Conserved strings in eight Majorana fermions with five couplings

The γᵢ are Hermitian, with γᵢγⱼ + γⱼγᵢ = 2δᵢⱼ, and act on 16 states, of both fermion parities. A string is a Hermitian product such as iγ₁γ₂, and squares to 1. Find the lowest eigenvalue E₀, and the next, of
  (a) H = −iγ₅γ₆ + 2γ₁γ₂γ₃γ₄ + 3γ₁γ₆γ₇γ₈ − γ₂γ₃γ₄γ₆ + γ₃γ₆γ₇γ₈
  (b) H = iγ₅γ₆ − 2γ₁γ₂γ₃γ₄ + γ₁γ₆γ₇γ₈ − γ₂γ₃γ₄γ₆ − 2γ₃γ₆γ₇γ₈
  (c) H = −2iγ₅γ₆ + γ₁γ₂γ₃γ₄ + 3γ₁γ₆γ₇γ₈ − 3γ₂γ₃γ₄γ₆ − 3γ₃γ₆γ₇γ₈

Lower bounds are rounded down. Percentages come from the rounded numbers as printed.

(a) A sum Σ aP of mutually anticommuting strings squares to Σ a², so it is at least −√(Σ a²). Splitting the terms into such groups,
  2γ₁γ₂γ₃γ₄ − γ₂γ₃γ₄γ₆ + 3γ₁γ₆γ₇γ₈ ≥ −√(4 + 1 + 9) = −√14
  −iγ₅γ₆ + γ₃γ₆γ₇γ₈ ≥ −√(1 + 1) = −√2
and E₀ ≥ −√2 − √14 ≥ −5.1559.

The independent strings q₁ = γ₂γ₄γ₇γ₈ and q₂ = iγ₁γ₂γ₃γ₄γ₅γ₆ commute with each other and with every term, so each can be set to ±1. Since γ₁γ₂γ₃γ₄ = q₂·iγ₅γ₆, γ₃γ₆γ₇γ₈ = q₁·γ₂γ₃γ₄γ₆,
  H = (−1 + 2q₂)iγ₅γ₆ + 3γ₁γ₆γ₇γ₈ + (−1 + q₁)γ₂γ₃γ₄γ₆.
Here iγ₅γ₆, γ₁γ₆γ₇γ₈ and γ₂γ₃γ₄γ₆ anticommute. In a sector their sum is traceless, and gives a square root with either sign.

Each row is a sector. Its lowest level is the constant, if any, minus the length of each vector of coefficients.
q₁ q₂ | coefficients of iγ₅γ₆, γ₁γ₆γ₇γ₈, γ₂γ₃γ₄γ₆ | lowest level
+ + | (1, 3, 0) | −√10 ≈ −3.162
+ − | (−3, 3, 0) | −3√2 ≈ −4.243
− + | (1, 3, −2) | −√14 ≈ −3.742
− − | (−3, 3, −2) | −√22 ≈ −4.690

Each choice of the q's and of the roots' signs holds two states. So E₀ = −√22 ≈ −4.6904, with two states. The next level is −3√2, and the gap is −3√2 + √22 ≈ 0.4478. The first bound was 9.9% too low.

(b) Grouping the terms,
  −2γ₁γ₂γ₃γ₄ + γ₁γ₆γ₇γ₈ − 2γ₃γ₆γ₇γ₈ ≥ −√(4 + 1 + 4) = −3
  −γ₂γ₃γ₄γ₆ + iγ₅γ₆ ≥ −√(1 + 1) = −√2
and E₀ ≥ −3 − √2 ≥ −4.4143.

As before,
  H = (1 − 2q₂)iγ₅γ₆ + γ₁γ₆γ₇γ₈ + (−1 − 2q₁)γ₂γ₃γ₄γ₆.

q₁ q₂ | coefficients of iγ₅γ₆, γ₁γ₆γ₇γ₈, γ₂γ₃γ₄γ₆ | lowest level
+ + | (−1, 1, −3) | −√11 ≈ −3.317
+ − | (3, 1, −3) | −√19 ≈ −4.359
− + | (−1, 1, 1) | −√3 ≈ −1.732
− − | (3, 1, 1) | −√11 ≈ −3.317

Each choice of the q's and of the roots' signs holds two states. So E₀ = −√19 ≈ −4.3589, with two states. The next level is −√11, and the gap is −√11 + √19 ≈ 1.0423. The first bound was 1.3% too low.

(c) Grouping the terms,
  γ₁γ₂γ₃γ₄ − 3γ₂γ₃γ₄γ₆ ≥ −√(1 + 9) = −√10
  −2iγ₅γ₆ + 3γ₁γ₆γ₇γ₈ − 3γ₃γ₆γ₇γ₈ ≥ −√(4 + 9 + 9) = −√22
and E₀ ≥ −√10 − √22 ≥ −7.8527.

As before,
  H = (−2 + q₂)iγ₅γ₆ + 3γ₁γ₆γ₇γ₈ + (−3 − 3q₁)γ₂γ₃γ₄γ₆.

q₁ q₂ | coefficients of iγ₅γ₆, γ₁γ₆γ₇γ₈, γ₂γ₃γ₄γ₆ | lowest level
+ + | (−1, 3, −6) | −√46 ≈ −6.782
+ − | (−3, 3, −6) | −3√6 ≈ −7.348
− + | (−1, 3, 0) | −√10 ≈ −3.162
− − | (−3, 3, 0) | −3√2 ≈ −4.243

Each choice of the q's and of the roots' signs holds two states. So E₀ = −3√6 ≈ −7.3485, with two states. The next level is −√46, and the gap is 3√6 − √46 ≈ 0.5661. The first bound was 6.9% too low.